BHe⁶⁺ at a bond length of 6, lowest δ state: from a local energy fitted at a few configurations to a proof

An electron moves around two fixed nuclei on the z axis: A, of charge 5, at z = −3, and B, of charge 2, at z = 3. The boron nucleus is A, not B. The electron's distances are a from A and b from B. E is the lowest level with angular momentum 2 about the z axis. In atomic units, without the constant Coulomb energy between A and B,
  H = −∇²/2 + V, with V = −5/a − 2/b.
A large variational calculation gives E ≈ −1.71219 (computed), and the continuum for this symmetry starts at 0. The task is to prove a lower bound without a basis set.

The configurations are |a − b| ≤ 6 ≤ a + b. Let c = (a² + b² − 36)/(2ab), the cosine of the angle between the directions to A and B. The lowest state is unique and has no nodes beyond those that its symmetry forces, so it is χ times a function of a and b, where χ = (x + iy)². As ∇²χ = 0, ∇²(χf) = χΔf, where Δf = ∇²f + 2∇χ·∇f/χ. Then
  |∇a|² = 1, |∇b|² = 1, ∇a·∇b = c, Δa = 6/a, Δb = 6/b.

The local energy of φ = χ exp(−S) is
  W = Hφ/φ = V + ΔS/2 − |∇S|²/2.
For any state ψ of this form, integration by parts gives ⟨ψ|H − W|ψ⟩ = ∫|∇ψ − ψ∇φ/φ|²/2 ≥ 0, so E ≥ inf W (Barta's inequality). Here S must be finite inside the region. It may have cusps, but no kink across a surface, which would add a delta function to W. It is easy to choose the coefficients that maximize the lowest W on a sample of configurations, but that proves nothing, since the optimum tends to push W down wherever it is not sampled. So minimize W numerically to find a counterexample, a simple configuration where W is lower, add it to the sample, and optimize again. The coefficients are rounded one at a time, optimizing the rest again. Rounding can lower W a little. The final bound is a round number just below inf W, and its gap to E comes from the printed numbers. Where W can diverge, the constraint is that its leading coefficient is not negative. Limits are for ε → 0⁺.

Take S = αa + βb + γ ln(9 − a + b) + δ ln(a + b) + η ln(11 + a − b), for which
  ∂S/∂a = α + η/(11 + a − b) − γ/(9 − a + b) + δ/(a + b),
  ∂S/∂b = β − η/(11 + a − b) + γ/(9 − a + b) + δ/(a + b),
  ΔS = 6α/a + 6β/b + 6η/(a(11 + a − b)) − 6η/(b(11 + a − b)) − 2η/(11 + a − b)² + 2ηc/(11 + a − b)² − 6γ/(a(9 − a + b)) + 6γ/(b(9 − a + b)) − 2γ/(9 − a + b)² + 2γc/(9 − a + b)² + 6δ/(a(a + b)) + 6δ/(b(a + b)) − 2δ/(a + b)² − 2δc/(a + b)².
The last three terms of S were picked by scanning about 30 simple ones, with constants sized from the variational wave function. That scan already optimized S over all configurations, and proved E ≥ −1.71382 with
  S = 1.9167a − 0.1187b + 2.72 ln(9 − a + b) − 0.28 ln(a + b) − 0.11 ln(11 + a − b).
Here the coefficients are found again from a sample, and the known optimum's gap to E sets how finely to round, and when to stop.

Begin with a sample of typical configurations, drawn at random from the variational wave function and moved to the nearest points of a coarse grid:
  a = 2, b = 5 (on the side of A): W ≈ −2.9 + 1.5α + 0.6β − 0.084375γ + 0.286735δ + 0.0914063η − (0.707107α − 0.247487β − 0.0795495γ + 0.0656599δ + 0.119324η)² − (0.662382β + 0.0551985γ + 0.094626δ − 0.0827978η)²
  a = 1.7, b = 4.7 (on the side of A): W ≈ −3.3667 + 1.7647α + 0.6383β − 0.1056γ + 0.36789δ + 0.1144η − (0.70711α − 0.48763β − 0.099561γ + 0.034293δ + 0.14934η)² − (0.51207β + 0.042673γ + 0.080011δ − 0.064009η)²
  a = 1, b = 6 (on the side of A): W ≈ −5.33333 + 3α + 0.5β − 0.183248γ + 0.477891δ + 0.391204η − (0.707107α + 0.0589256β − 0.0462987γ + 0.109433δ + 0.10803η)² − (0.704647β + 0.0503319γ + 0.100664δ − 0.117441η)²
  a = 1.5, b = 6.5 (on the side of A): W ≈ −3.64103 + 2α + 0.461538β − 0.112768γ + 0.285256δ + 0.240741η − (0.707107α + 0.308226β − 0.0284915γ + 0.126917δ + 0.0664801η)² − (0.636394β + 0.0454567γ + 0.0795492δ − 0.106066η)²
  a = 2.5, b = 7.5 (on the side of A): W ≈ −2.26667 + 1.2α + 0.4β − 0.0586395γ + 0.142933δ + 0.125185η − (0.707107α + 0.499689β − 0.0148156γ + 0.12068δ + 0.0345697η)² − (0.500311β + 0.0357365γ + 0.0500311δ − 0.0833852η)²
  a = 3.5, b = 6.5 (on the side of A): W = −α²/2 − 37αβ/91 + 9αγ/182 − 64αδ/455 − 27αη/364 − β²/2 − 9βγ/182 − 64βδ/455 + 27βη/364 − 3γ²/728 + 9γη/728 − 32δ²/2275 − 27η²/2912 + 6α/7 + 6β/13 − 27γ/728 + 268δ/2275 + 9η/224 − 158/91

Round 1. The best coefficients for the sample are about η = 2, δ = −0.3, γ = −6.7, β = 0.8974 and α = 0.905, and the lowest W in it is then −1.71188. That is above the computed E, so W must be lower somewhere else.
A counterexample is a = 6 + ε, b = ε (at B), where
  εW → 3β + γ + δ/2 − 3η/17 − 2.
With these coefficients that is −6.5, so W → −∞. Add it to the sample.

Round 2. The best coefficients for the sample are about η = −0.46, δ = −0.3, γ = 2.6, β = −0.1573 and α = 1.96, and the lowest W in it is then −1.71233.
A counterexample is a = ε, b = 6 + ε (at A), where
  εW → 3α − γ/5 + δ/2 + 3η/5 − 5.
With these coefficients that is −0.066, so W → −∞. Add it to the sample.

Round 3. The best coefficients for the sample are about η = −0.047, δ = −0.3, γ = 2.4, β = −0.0834 and α = 1.8862, and the lowest W in it is then −1.71237.
A counterexample is a = 5.9, b = 0.1 (between A and B, on the side of B), where
  W ≈ −20.8475 + 0.508475α + 30β + 9.02079γ + 5.08475δ − 1.76253η − (0.707107α − 0.707107β − 0.441942γ + 0.0841794η)².
With these coefficients that is −2.291. Add it to the sample.

Round 4. The best coefficients for the sample are about η = −0.063, δ = −0.3, γ = 2.5, β = −0.0932 and α = 1.896, and the lowest W in it is then −1.71239.
A counterexample is a = 5.5, b = 0.5 (between A and B, on the side of B), where
  W ≈ −4.9091 + 0.54545α + 6β + 1.2386γ + 1.0909δ − 0.34872η − (0.70711α − 0.70711β − 0.35355γ + 0.088388η)².
With these coefficients that is −1.910. Add it to the sample.

Round 5. The best coefficients for the sample are about η = −0.097, δ = −0.3, γ = 2.8, β = −0.1208 and α = 1.9236, and the lowest W in it is then −1.71241.
A counterexample is a = 1, b = 5 (between A and B, on the side of A), where
  W ≈ −5.4 + 3α + 0.6β − 0.19645γ + 0.6δ + 0.302041η − (0.707107α − 0.707107β − 0.108786γ + 0.202031η)².
With these coefficients that is −1.71860. Add it to the sample.

Round 6. The best coefficients for the sample are about η = −0.13, δ = −0.273, γ = 2.72, β = −0.1234 and α = 1.9197, and the lowest W in it is then −1.71253.
A counterexample is a = 5.3, b = 0.7 (between A and B, on the side of B), where
  W ≈ −3.80054 + 0.566038α + 4.28571β + 0.742075γ + 0.808625δ − 0.246659η − (0.707107α − 0.707107β − 0.321412γ + 0.0906547η)².
With these coefficients that is −1.7251. Add it to the sample.

Round 7. The best coefficients for the sample are about η = −0.14, δ = −0.273, γ = 2.76, β = −0.1279 and α = 1.9242, and the lowest W in it is then −1.71255.
A counterexample is a = 1, b = 7 (on the axis, on the side of A), where
  W = −α²/2 − αβ − αδ/4 − β²/2 − βδ/4 − δ²/32 + 3α + 3β/7 − 6γ/35 + 89δ/224 + 18η/35 − 37/7.
With these coefficients that is −1.71462. Add it to the sample.

Round 8. The best coefficients for the sample are about η = −0.12, δ = −0.27, γ = 2.74, β = −0.1239 and α = 1.9195, and the lowest W in it is then −1.71257.
A counterexample is a = 2, b = 6 (on the side of A), where
  W = −α²/2 − αβ/6 + 5αγ/78 − 7αδ/48 − 5αη/42 − β²/2 − 5βγ/78 − 7βδ/48 + 5βη/42 − 5γ²/1014 + 5γη/273 − 7δ²/384 − 5η²/294 + 3α/2 + β/2 − 83γ/1014 + 89δ/384 + 37η/294 − 17/6.
With these coefficients that is −1.71409. Add it to the sample.

Round 9. The best coefficients for the sample are about η = −0.12, δ = −0.295, γ = 2.73, β = −0.1187 and α = 1.9219, and the lowest W in it is then −1.71339.
A counterexample is a = 1.6, b = 7.6 (on the axis, on the side of A), where
  W ≈ −3.38816 + 1.875α + 0.394737β − 0.0986842γ + 0.223081δ + 0.296053η − (0.707107α + 0.707107β + 0.153719δ)².
With these coefficients that is −1.71438. Add it to the sample.

Round 10. The best coefficients for the sample are about η = −0.081, δ = −0.29, γ = 2.7, β = −0.1102 and α = 1.9117, and the lowest W in it is then −1.71352.
A counterexample is a = 2.2, b = 6.7 (on the side of A), where
  W ≈ −2.571235 + 1.363636α + 0.4477612β − 0.07077408γ + 0.1850233δ + 0.1282587η − (0.7071068α + 0.3293275β − 0.02798365γ + 0.1164533δ + 0.05811988η)² − (0.6257343β + 0.04635069γ + 0.07030722δ − 0.09626681η)².
With these coefficients that is −1.71423. Add it to the sample.

Round 11. The best coefficients for the sample are about η = −0.12, δ = −0.285, γ = 2.73, β = −0.1206 and α = 1.9204, and the lowest W in it is then −1.71363.
A counterexample is a = 2.5, b = 6.4 (on the side of A), where
  W ≈ −2.3125 + 1.2α + 0.46875β − 0.0605902γ + 0.170453δ + 0.0901049η − (0.707107α + 0.247708β − 0.0356123γ + 0.107283δ + 0.064704η)² − (0.662299β + 0.051341γ + 0.0744157δ − 0.0932816η)².
With these coefficients that is −1.71392. Add it to the sample.

Round 12. The best coefficients for the sample are about η = −0.105, δ = −0.28, γ = 2.72, β = −0.1177 and α = 1.9157, and the lowest W in it is then −1.71368.
No configuration is much lower now. With S = 1.9157a − 0.1177b + 2.72 ln(9 − a + b) − 0.28 ln(a + b) − 0.105 ln(11 + a − b), the inequality W ≥ −1.71386, with its denominators cleared, was verified rigorously for all configurations by Bernstein subdivision. That proves E ≥ −1.71386, which leaves a gap of 0.0017 to the computed E. This bound is worse than the −1.71382 that the scan had already proved. Without rounding, the lowest W in the sample could reach −1.71363 (computed). So no coefficients can give more than about that, and the rest of the gap needs more terms.